Anisotropic Rabi model: which of two sectors lies lower

A doublet (σz = ±1, σ₊ = σ₋† = |↑⟩⟨↓|) couples to an untruncated oscillator a. In units of a's quantum,
H = a†a + 0.1σz + 0.8(aσ₊ + a†σ₋) + (a†σ₊ + aσ₋).
E₁ is the lowest energy among the states that H connects to |0,↓⟩ (no quanta), and E₂ the same for |0,↑⟩. Enclose E₂ − E₁.

Bounds are rounded outwards (lower ones down, upper ones up), and pivots are rounded down. Gaps come from the printed numbers.

First sector. aσ₊ annihilates |0,↓⟩, and a†σ₊ and a†σ₋ alternately generate |0,↓⟩, |1,↑⟩, |2,↓⟩, |3,↑⟩, |4,↓⟩, …. In this chain d(n) = ⟨n|H|n⟩ and β(n) = ⟨n−1|H|n⟩², counting sites from 0.
|2j,↓⟩: d(2j) = 2j − 0.1, β(2j) = 0.64(2j).
|2j+1,↑⟩: d(2j+1) = (2j+1) + 0.1 = 2j + 1.1, β(2j+1) = 2j+1.
Thus d = −0.1, 1.1, 1.9, 3.1, 3.9, 5.1, 5.9, 7.1, … and β = 0, 1, 1.28, 3, 2.56, 5, 3.84, 7, ….

Second sector. aσ₋ annihilates |0,↑⟩, and a†σ₋ and a†σ₊ alternately generate |0,↑⟩, |1,↓⟩, |2,↑⟩, |3,↓⟩, |4,↑⟩, ….
|2j,↑⟩: d(2j) = 2j + 0.1, β(2j) = 2j.
|2j+1,↓⟩: d(2j+1) = (2j+1) − 0.1 = 2j + 0.9, β(2j+1) = 0.64(2j+1).
Thus d = 0.1, 0.9, 2.1, 2.9, 4.1, 4.9, 6.1, 6.9, … and β = 0, 0.64, 2, 1.92, 4, 3.2, 6, 4.48, ….

In the first sector, ψ = (20, −15, 9, −5, 2, −1) has Σψ² = 736 and Σdψ² = −40 + 247.5 + 153.9 + 77.5 + 15.6 + 5.1 = 459.6, and the links subtract 2(300√1 + 135√1.28 + 45√3 + 10√2.56 + 2√5) ≥ 1102.29, so ⟨H⟩ ≤ (459.6 − 1102.29)/736 ≤ −0.873. For any weight q > 0, a link can lower the energy by at most qψ(n)² + (β/q)ψ(n−1)², by a completed square. So H ≥ diag R, with R(n) = d(n) − q(n) − β(n+1)/q(n+1) and q(0) = 0. In the second sector, q(2j) = 0.8(2j) and q(2j+1) = 0.8(2j+1) give
R(2j) = 2j + 0.1 − 0.8(2j) − 0.8 = 0.4j − 0.7,
R(2j+1) = 2j + 0.9 − 0.8(2j+1) − 1.25 = 0.4j − 1.15.
Beyond site 5, R(n) ≥ R(7) = 0.05 ≥ x = −0.768, so there the pivots of H − x, eliminated inwards by p(n) = d(n) − x − β(n+1)/p(n+1), are at least q(n). From q(6) = 4.8, rounding down:
p(5): 5.668 − 6/4.8 → 4.418
p(4): 4.868 − 3.2/4.418 → 4.143
p(3): 3.668 − 4/4.143 → 2.702
p(2): 2.868 − 1.92/2.702 → 2.157
p(1): 1.668 − 2/2.157 → 0.74
p(0): 0.868 − 0.64/0.74 → 0.003
All are positive, so E₂ ≥ −0.768 > −0.873 ≥ E₁.

Conversely, for E₂, ψ = (19, −20, 13, −7, 3, −1) has Σψ² = 989 and Σdψ² = 36.1 + 360 + 354.9 + 142.1 + 36.9 + 4.9 = 934.9, and the links subtract 2(380√0.64 + 260√2 + 91√1.92 + 21√4 + 3√3.2) ≥ 1690.31, so ⟨H⟩ ≤ (934.9 − 1690.31)/989 ≤ −0.763. For E₁, q(2j) = 0.8(2j) and q(2j+1) = 0.8(2j+1) give
R(2j) = 2j − 0.1 − 0.8(2j) − 1.25 = 0.4j − 1.35,
R(2j+1) = 2j + 1.1 − 0.8(2j+1) − 0.8 = 0.4j − 0.5.
Beyond site 5, R(n) ≥ R(6) = −0.15 ≥ x = −0.877, and from q(6) = 4.8:
p(5): 5.977 − 3.84/4.8 → 5.177
p(4): 4.777 − 5/5.177 → 3.811
p(3): 3.977 − 2.56/3.811 → 3.305
p(2): 2.777 − 3/3.305 → 1.869
p(1): 1.977 − 1.28/1.869 → 1.292
p(0): 0.777 − 1/1.292 → 0.003
Hence 0.105 ≤ E₂ − E₁ ≤ −0.763 + 0.877 = 0.114.

With more digits, and the two gaps' sum relative to the splitting of about 0.109:
last site kept | E₁ | E₂ | both gaps/splitting | decided | time
1 | [−0.95, −0.66] | [−0.96, −0.39] | 7.9 | no | 9 ms
2 | [−0.93, −0.80] | [−0.79, −0.66] | 2.4 | yes | 5 ms
4 | [−0.8771, −0.8711] | [−0.7674, −0.7601] | 0.12 | yes | 7 ms
6 | [−0.87522, −0.87509] | [−0.76604, −0.76586] | 0.0028 | yes | 8 ms
8 | [−0.8751826, −0.8751811] | [−0.7660025, −0.7660003] | 3.4e-5 | yes | 9 ms
So 0.1091786 ≤ E₂ − E₁ ≤ 0.1091823 from the last row, against 0.2 without the coupling. The last row's upper states have ⟨a†a⟩ ≈ 0.673 and ⟨σz⟩ ≈ −0.300, against ⟨a†a⟩ ≈ 0.957 and ⟨σz⟩ ≈ 0.080 (uncertified).

With the couplings scaled by λ:
λ | E₂ − E₁
0.25 | [0.200, 0.201]
0.5 | [0.192, 0.193]
0.75 | [0.159, 0.160]
1 | [0.109, 0.110]
1.25 | [0.0599, 0.0600]
1.5 | [0.0260, 0.0261]
2 | [0.00241, 0.00242]